Bosons with frustrated hopping on the kagome bilayer at fixed chemical potential: moment bootstrap

Each site of the infinite kagome bilayer (one layer directly above the other) holds any number of bosons, n = b†b. A site has 4 in-plane bonds and 1 interlayer bond.
H = Σ_in-plane (b_i†b_j + h.c.) + ¼ Σ_interlayer (b_i†b_j + h.c.) + 4 Σ n_i(n_i − 1) − 3 Σ n_i.
Bound e, the lowest energy per site over all particle numbers.

Bounds and proved ranges are rounded outwards (lower ends down, upper ends up). Gaps come from the rounded bounds.

For a first lower bound, dropping (b_i + b_j)†(b_i + b_j) ≥ 0 from every bond leaves 4n(n − 1) − (29/4)n on each site. For n = 0, 1, 2, … this convex function starts 0, −29/4, −13/2, 9/4, so e ≥ −29/4.

Trial states give the upper bounds −3.29 from a mean-field product with ⟨n⟩ = 1.02 and |⟨b⟩| = 0.74; −3.41 from a product of clusters of 3 sites.

The bootstrap works with the moments of a large periodic lattice's ground state, which stays a ground state when averaged over the space group, complex conjugation and the global phase. Let 1 be a neighbour of site 0 across an in-plane bond and 2 be a neighbour across an interlayer bond, and average over the choices. Then
e = −3⟨n⟩ + 4⟨b†²b²⟩ + 4⟨b₀†b₁⟩ + ¼⟨b₀†b₂⟩.
Minimizing this under constraints that the ground state obeys gives a lower bound. For any operators O, the matrix ⟨O†O′⟩ is positive (positivity), and ⟨[H, O]⟩ = 0 (stationarity). As no O can lower the energy, the matrix G(O, O′) = ½⟨O†[H, O′] + O′†[H, O]⟩ is positive too (stability). For example,
G(b, b) = 3⟨n⟩ − 8⟨b†²b²⟩ − 4⟨b₀†b₁⟩ − ¼⟨b₀†b₂⟩
G(b†, b†) = −3 + 13⟨n⟩ + 8⟨b†²b²⟩ + 4⟨b₀†b₁⟩ + ¼⟨b₀†b₂⟩
G(n, n) = −4⟨b₀†b₁⟩ − ¼⟨b₀†b₂⟩
G(b², b²) = −2⟨b†²b²⟩ − 16⟨b†³b³⟩ − 8⟨b₀†²b₀b₁⟩ − ½⟨b₀†²b₀b₂⟩
G(b†b², b†b²) = −5⟨b†²b²⟩ − 21⟨b†³b³⟩ − 8⟨b†⁴b⁴⟩ − 8⟨b₀†²b₀b₁⟩ − ½⟨b₀†²b₀b₂⟩ − 4⟨b₀†³b₀²b₁⟩ − ¼⟨b₀†³b₀²b₂⟩
G(b†², b†²) = 4 + 104⟨n⟩ + 98⟨b†²b²⟩ + 16⟨b†³b³⟩ + 16⟨b₀†b₁⟩ + ⟨b₀†b₂⟩ + 8⟨b₀†²b₀b₁⟩ + ½⟨b₀†²b₀b₂⟩
G(b, b†b²) = −5⟨b†²b²⟩ − 8⟨b†³b³⟩ − 4⟨b₀†²b₀b₁⟩ − ¼⟨b₀†²b₀b₂⟩

The first rung is positivity for the operators 1, b₀², b₀³, and b, b† and n on site 0 and its 5 neighbours. Later rungs add stationarity and stability, which grow with the moments in use, and these groups of operators with their adjoints (not counting any that the first rung has):
hops (10 operators): b_i†b_j, n_j on bonds at site 0
far (24 operators): b within two steps
cubics (52 operators): b_i, n_i b_i, n_i b_j, b_i†b_j² on the hops' bonds
pairs (21 operators): b_i², b_i b_j there
quartics (31 operators): b_i†²b_i², b_i†²b_i b_j, n_i n_j there
integers: ⟨O†(n₀ − m)(n₀ − m − 1)O′⟩ is positive, for m = 0…3 and O of degree 2 or less
Each dual certificate is checked in interval arithmetic. Its residual is controlled by a priori bounds ⟨b†ᵏbᵏ⟩ ≤ 2.0, 1.8, 1.4, 1.4, … for k = 1, 2, …, which follow from G(bᵏ, bᵏ) ≥ 0.

Each row keeps the earlier constraints. Where there was a choice, the first column shows the gap that each candidate would leave, and the best was taken. Gaps to −3.41 are relative to the size of the best trial state's hopping energy, which is 1.12.
gap if added | added | moments | largest matrix | e ≥ | gap | seconds (other candidates excluded)
– | first rung | 13 | 7 | −5.35 | 173% | 0.04
– | stationarity and stability | 23 | 7 | −5.35 | 173% | 0.03
hops 73%, far 173%, cubics 86%, pairs 173%, quartics 158%, integers 164% | hops | 122 | 17 | −4.23 | 73% | 0.09
far 72%, cubics 57%, pairs 66%, quartics 49%, integers 73% | quartics | 300 | 48 | −3.96 | 49% | 0.3
far 49%, cubics 45%, pairs 49%, integers 48% | cubics | 804 | 48 | −3.91 | 45% | 2
far 42%, pairs 45%, integers 45% | far | 1121 | 48 | −3.88 | 42% | 5
pairs 42%, integers 40% | integers | 1121 | 48 | −3.86 | 40% | 6
– | pairs | 1121 | 48 | −3.86 | 40% | 8
The last rung has 106 stationarity equations. Its gap is 70% without stability, 57%* without quartics, 48% without cubics, 48% without hops, 44% without far, 42% without integers, 41% without stationarity and still 40% without pairs. An asterisk means that the solver stalled short of the optimum, and the entry is the best that was certified with those constraints or some of them.

Some optimal moments of the first and last rungs follow. They are uncertified, and quantities at an optimum use their unrounded values. Extremizing a moment on the last rung, with the energy held below the best trial state's, proves a range for it. A dash marks a first-rung moment that isn't in e, or a range that wasn't calculated.
moment | first rung | last rung | proved range
⟨n⟩ | 1.16 | 1.02 | 0.83 to 1.19
⟨b†²b²⟩ | 0.18 | 0.19 | 0.04 to 0.46
⟨b₀†b₁⟩ | −0.58 | −0.36 | −0.45 to −0.16
⟨b₀†b₂⟩ | −1.156 | −0.400 | –
⟨n₀n₁⟩ | – | 1.005 | –
⟨b†³b³⟩ | – | 0.005 | –
At the last optimum, G(b, b†b²)² ≤ G(b, b) G(b†b², b†b²) reads 0.120² ≤ 3.12 × 0.708. The bounds leave open whether the density is exactly 1. In all, −3.86 ≤ e ≤ −3.41. Fitted to the last rung's moments, the operator A ≈ b₀ + 1.92n₀b₀ + 0.77 Σ_in-plane b_j + 0.18 Σ_interlayer b_j − 0.17n₀ Σ_in-plane b_j − 0.039n₀ Σ_interlayer b_j + 0.34 Σ_in-plane n_j b_j + 0.28 Σ_interlayer n_j b_j has ⟨A†A⟩ = 0.0035 before rounding, against 1.0 for its first term alone, so its square is a nearly tight constraint.

With stationarity, stability, hops, quartics and cubics added, at other chemical potentials:
coefficient of Σ n | e ≥ | trial state's e | ⟨n⟩
1 | −0.51 | −0.26 | 0.22 to 0.80
−1 | −2.03 | −1.53 | 0.56 to 1.07
−5 | −6.17 | −5.61 | 0.92 to 1.58
−7 | −9.06 | −8.34 | 1.18 to 1.89